Barta bounds for the 4dσ level of OB¹²⁺ at R = 1.2

An electron in ℝ³ has H = −½Δ − 8/r_A − 5/r_B in atomic units, with A and B fixed 1.2 apart. With ξ = (r_A+r_B)/1.2 and η = (r_B−r_A)/1.2, 4dσ is f(ξ)g(η), where f has one node and g has 2 nodes. We enclose its energy E without any integral.

Bounds are rounded outwards (lower ones down, upper ones up). Gaps come from the printed bounds.

For E = −(25/18)p², 2r_Ar_B(H−E) acts on fg as the sum of
X = −(ξ²−1)∂² − 2ξ∂ + p²(ξ²−1) − 15.6ξ and Y = −(1−η²)∂² + 2η∂ + p²(1−η²) − 3.6η.
X's second eigenvalue α and Y's third β grow with p and cancel at 4dσ, so α + β ≥ 0 at some p proves E ≥ −(25/18)p². Barta's inequality, applied between the nodes, keeps them within the ranges of Xf/f and Yg/g for trial functions with the right numbers of nodes. These ratios have poles unless Xf and Yg vanish at the nodes.

From below, take p = 2.156, t = (ξ−1)/(ξ+1) in [0,1), and f = (ξ+1)^(2.618) e^(−2.156ξ)h(t). Then Xf/f has the term (4.312×3.618 − 15.6)ξ ≥ 0.000816, and the rest is −13.9068 − 6.8539t − [t(1−t)²h″ + (1 − 5.388t − 4.236t²)h′]/h. Put h = (t−0.1734)exp(∫v dt) with v ≈ 0.2602, which makes Xf vanish at 0.1734. That makes the rest
−8.4000 − 0.3335t + 0.7171t² − 0.0677t³,
whose turning and end values are −8.4000 at t = 0, −8.4396 at 0.24 and −8.0841 at 1. Adding the ξ term's 0.000816, α ≥ −8.439.
Put g = (η+0.436)(η−0.765)exp(∫v dη) with v = ℓ + (η+0.436)(η−0.765)(−0.083), where ℓ ≈ 0.5548 + 0.5974η has the least degree that makes Yg vanish at −0.436 and 0.765. Then Yg/g = 4.6483 − 3.6η − 4.6483η² − (1−η²)(0.9639 + 0.5617η + 0.2935η² − 0.1037η³ + 0.0069η⁴) + 2η(0.5824 + 0.6247η − 0.083η²) − (−4.8473 − 2.9441η − 2.4441η² + 0.332η³), the last bracket coming from differentiating the factor (η+0.436)(η−0.765). That is
8.5317 − 0.0527η − 0.2846η² + 0.1674η³ + 0.2866η⁴ − 0.1037η⁵ + 0.0069η⁶,
whose turning and end values are 8.5297 at η = −1, 8.4571 at −0.75, 8.5340 at −0.09, 8.4627 at 0.63 and 8.5516 at 1. So β ≥ 8.457, α + β ≥ 0.018, and E ≥ −(25/18)(2.156)² ≥ −6.457. Here and below, coefficients are shown rounded, but each step and value uses the exact ones.

From above, take p = 2.1405, and f = (ξ+1)^(2.644) e^(−2.1405ξ)h(t). Then Xf/f has the term (4.281×3.644 − 15.6)ξ ≤ −0.000036, and the rest is −13.9630 − 6.9907t − [t(1−t)²h″ + (1 − 5.274t − 4.288t²)h′]/h. Put h = (t−0.17548)exp(∫v dt) with v ≈ 0.2411, which makes Xf vanish at 0.17548. That makes the rest
−8.5054 − 0.6096t + 0.6679t² − 0.0581t³,
whose turning and end values are −8.5054 at t = 0, −8.6506 at 0.49 and −8.5053 at 1. Adding the ξ term's −0.000036, α ≤ −8.505.
Put g = (η+0.4318)(η−0.7643)exp(∫v dη) with v = ℓ + (η+0.4318)(η−0.7643)(−0.096), where ℓ ≈ 0.5568 + 0.5824η has the least degree that makes Yg vanish at −0.4318 and 0.7643. Then Yg/g = 4.5817 − 3.6η − 4.5817η² − (1−η²)(0.9606 + 0.5310η + 0.2644η² − 0.1179η³ + 0.0092η⁴) + 2η(0.5884 + 0.6143η − 0.096η²) − (−4.8744 − 2.9984η − 2.3934η² + 0.384η³)
= 8.4956 + 0.0443η − 0.2635η² + 0.0729η³ + 0.2552η⁴ − 0.1179η⁵ + 0.0092η⁶,
whose turning and end values are 8.4972 at η = −1, 8.3925 at −0.71, 8.4975 at 0.09, 8.4650 at 0.70 and 8.4957 at 1. So β ≤ 8.498, α + β ≤ −0.007, and E ≤ −(25/18)(2.1405)² ≤ −6.363.

At p = 2.156, α's floor −8.439 becomes −10.70 with the node 0.1734 at 0.1634 and −8.99 with the node 0.1734 at 0.1834. At p = 2.156, β's floor 8.457 becomes 8.11 with the node −0.436 at −0.486, 7.93 with the node −0.436 at −0.386, 6.06 with the node 0.765 at 0.715, 6.90 with the node 0.765 at 0.815 and 8.32 without the coefficient −0.083. Without (ξ+1)^(2.618), Xf/f would fall like −11.288ξ and give no bound.

Tuning p, the nodes and the polynomials in the two exponents, of the listed degrees in t and η, gives these bounds on E. It starts from a fit to the finite-difference results below. The slack is how far the floors lie under α and β at the true p.
degrees | lower | upper | gap/(−E) | slack under α, β | time
1, 2 | −6.50 | −6.29 | 3.3% | 0.02, 0.1 | 70 ms
1, 3 | −6.447 | −6.367 | 1.2% | 0.02, 0.04 | 60 ms
2, 4 | −6.4223 | −6.4128 | 0.15% | 0.004, 0.005 | 60 ms
2, 5 | −6.4203 | −6.4178 | 0.039% | 0.004, 0.0007 | 60 ms
3, 6 | −6.41843 | −6.41808 | 0.0055% | 3×10⁻⁵, 0.0003 | 70 ms
4, 8 | −6.418282 | −6.418269 | 0.00020% | 3×10⁻⁶, 1×10⁻⁵ | 0.1 s

Finite differences, uncertified, give E ≈ −6.41827 and α = −β ≈ −8.486, with f vanishing at t ≈ 0.175 and g vanishing at η ≈ −0.437 and 0.764.